Order of two Bloch levels at Γ in a face-centred cubic lattice with space group F4̄3m

A particle in the infinite continuum has H = −∇² + V, with

V = 4 C₁ + 2 C₂
C₁ = sin x sin y sin z
C₂ = cos 3x cos y cos z + cyclic

Lengths are in units of a/2π and energies of (2πħ/a)²/2m, for a cube of side a. Reciprocal vectors G = (h, j, l) have integer entries that are all even or all odd, and |G|² = h² + j² + l².

At Bloch vector k = (0, 0, 0), sector A is even under (x, y, z) → (−x, y, −z), and odd under (−y, −x, z). Sector B is even under (x, z, y) and (y, −x, −z). Bound their lowest levels, E_A and E_B, and Δ = E_B − E_A. “+ cyclic” adds the two images, under x → y → z → x, of all the terms before it in its sum.

Bounds are rounded outwards (lower ones down, upper ones up), and each term in a sum's upper bound is rounded up. Percentages, and bounds on Δ for this V, come from the printed numbers.

Term by term V ≥ −(4×1 + 2×3) = −10, and subdividing the cell proves V ≥ v = −6.01.

Sector A has symmetrized waves of kinetic energy 4, 8, 11, …, of which five are needed.

function | kinetic energy t | mean square
f₁ = cos 2x − cos 2y | 4 | 1
f₂ = cos 3x cos y cos z − cos x cos 3y cos z | 11 | 1/4
f₃ = sin 3x sin y sin z − sin x sin 3y sin z | 11 | 1/4
f₄ = cos 3x cos y cos 3z − cos x cos 3y cos 3z | 19 | 1/4
f₅ = cos 5x cos y cos z − cos x cos 5y cos z | 27 | 1/4

C₁f₁ = (1/2) f₃
C₂f₁ = −(1/2) f₂ + (1/2) f₄ + (1/2) f₅
Vf₁ = −f₂ + 2 f₃ + f₄ + f₅

So f₁ has energy θ = 4, and squared couplings (after normalization) w₂ = 1²/4 = 0.25, w₃ = 2²/4 = 1, w₄ = 1²/4 = 0.25 and w₅ = 1²/4 = 0.25. W = V − v is nonnegative with mean 6.01 in f₁, so Cauchy–Schwarz gives W ≥ |Wf₁⟩⟨Wf₁|/⟨f₁, Wf₁⟩ (Aronszajn). This rank-one term lifts the lowest level of −∇² + v from −2.01 to at least E, for any E between that and the next level, 1.99, at which Σ w/(t + v − E) ≤ 6.01²/(E + 2.01) − 6.01. At E = 1.98 the left side is 1.25/3.01 + 0.25/11.01 + 0.25/19.01 ≤ 0.416 + 0.023 + 0.014 = 0.453 and the right is at least 3.042, so E_A ≥ 1.98. V averages 0 in f₃, so f₁ + u f₃ has energy (4 + u + 2.75 u²)/(1 + 0.25 u²), and u = −0.28 gives E_A ≤ 3.86.

Sector B starts at t = 0, 3, 3, …, of which three are needed.

function | t | mean square
g₁ = 1 | 0 | 1
g₂ = sin x sin y sin z | 3 | 1/8
g₃ = cos 3x cos y cos z + cyclic | 11 | 3/8

C₁g₁ = g₂
C₂g₁ = g₃
Vg₁ = 4 g₂ + 2 g₃

Here θ = 0, and w₂ = 4²/8 = 2 and w₃ = 2²×(3/8) = 1.5. Now W has mean 6.01, and E = −3.3 lies between −6.01 and −3.01. The sum is 2/0.29 + 1.5/8.29 ≤ 6.897 + 0.181 = 7.078, against 6.01²/2.71 − 6.01 ≥ 7.318, so E_B ≥ −3.3. V averages 0 in g₂, so g₁ + u g₂ has energy (u + 0.375 u²)/(1 + 0.125 u²), and u = −1.1 gives E_B ≤ −0.56.

So far −7.16 ≤ Δ ≤ −2.54, which already puts B lower. Now let P project on a sector's n functions of least kinetic energy, listed above or not. Ritz's upper bound ignores the rest. Schur's lower bound keeps the couplings to them, but lowers V to −6.01 among them. Aronszajn's lowers W = V + 6.01 ≥ 0 to WP(PWP)⁻¹PW, and also bounds the second level, which Temple's inequality needs.

sector | n | Ritz (upper) | Schur | Aronszajn | Temple | (upper − best lower)/splitting | time
A | 1 | 4.00 | 1.98 | 1.98 | no bound | 44% | 3 ms
A | 4 | 3.824 | 3.775 | 3.776 | 3.679 | 1.0% | 3 ms
A | 10 | 3.805 | 3.787 | 3.788 | 3.734 | 0.37% | 4 ms
A | 24 | 3.79219 | 3.79207 | 3.79207 | 3.79120 | 0.0026% | 5 ms
A | 53 | 3.7920964 | 3.7920939 | 3.7920939 | 3.7920606 | 5.4×10⁻⁵% | 10 ms
B | 1 | 0.00 | −3.60 | −3.30 | no bound | 72% | 5 ms
B | 3 | −0.56 | −2.78 | −2.21 | no bound | 36% | 4 ms
B | 7 | −0.785 | −0.817 | −0.815 | −0.898 | 0.65% | 4 ms
B | 19 | −0.80321 | −0.80362 | −0.80361 | −0.80818 | 0.0087% | 6 ms
B | 43 | −0.80355228 | −0.80355260 | −0.80355260 | −0.80356070 | 7.0×10⁻⁶% | 8 ms

Hence −4.59564900 ≤ Δ ≤ −4.59564618, and B is lower. Among all the levels at this k (uncertified), E_A is shared by bands 10 and 11 and E_B is band 1.

First-order perturbation theory gives Δ = −4. Second order gives 4 − 1.25/7 − 0.25/15 − 0.25/23 ≈ 3.79389 for A, which is provably too high, by about 0.039% of |Δ|. For B it gives 0 − 2/3 − 1.5/11 ≈ −0.80303, which is provably too high, by about 0.011% of |Δ|.

By Hellmann–Feynman, ⟨C⟩ is a level's slope in that term's amplitude. Every term has mean 0 in f₁ and g₁. The means in the converged states are uncertified, and the last column is proved.

term | mean in state A | in state B | Δ without the term
C₁ | −0.07 | −0.34 | [−4.09, −4.08]
C₂ | −0.06 | −0.10 | [−4.56, −4.55]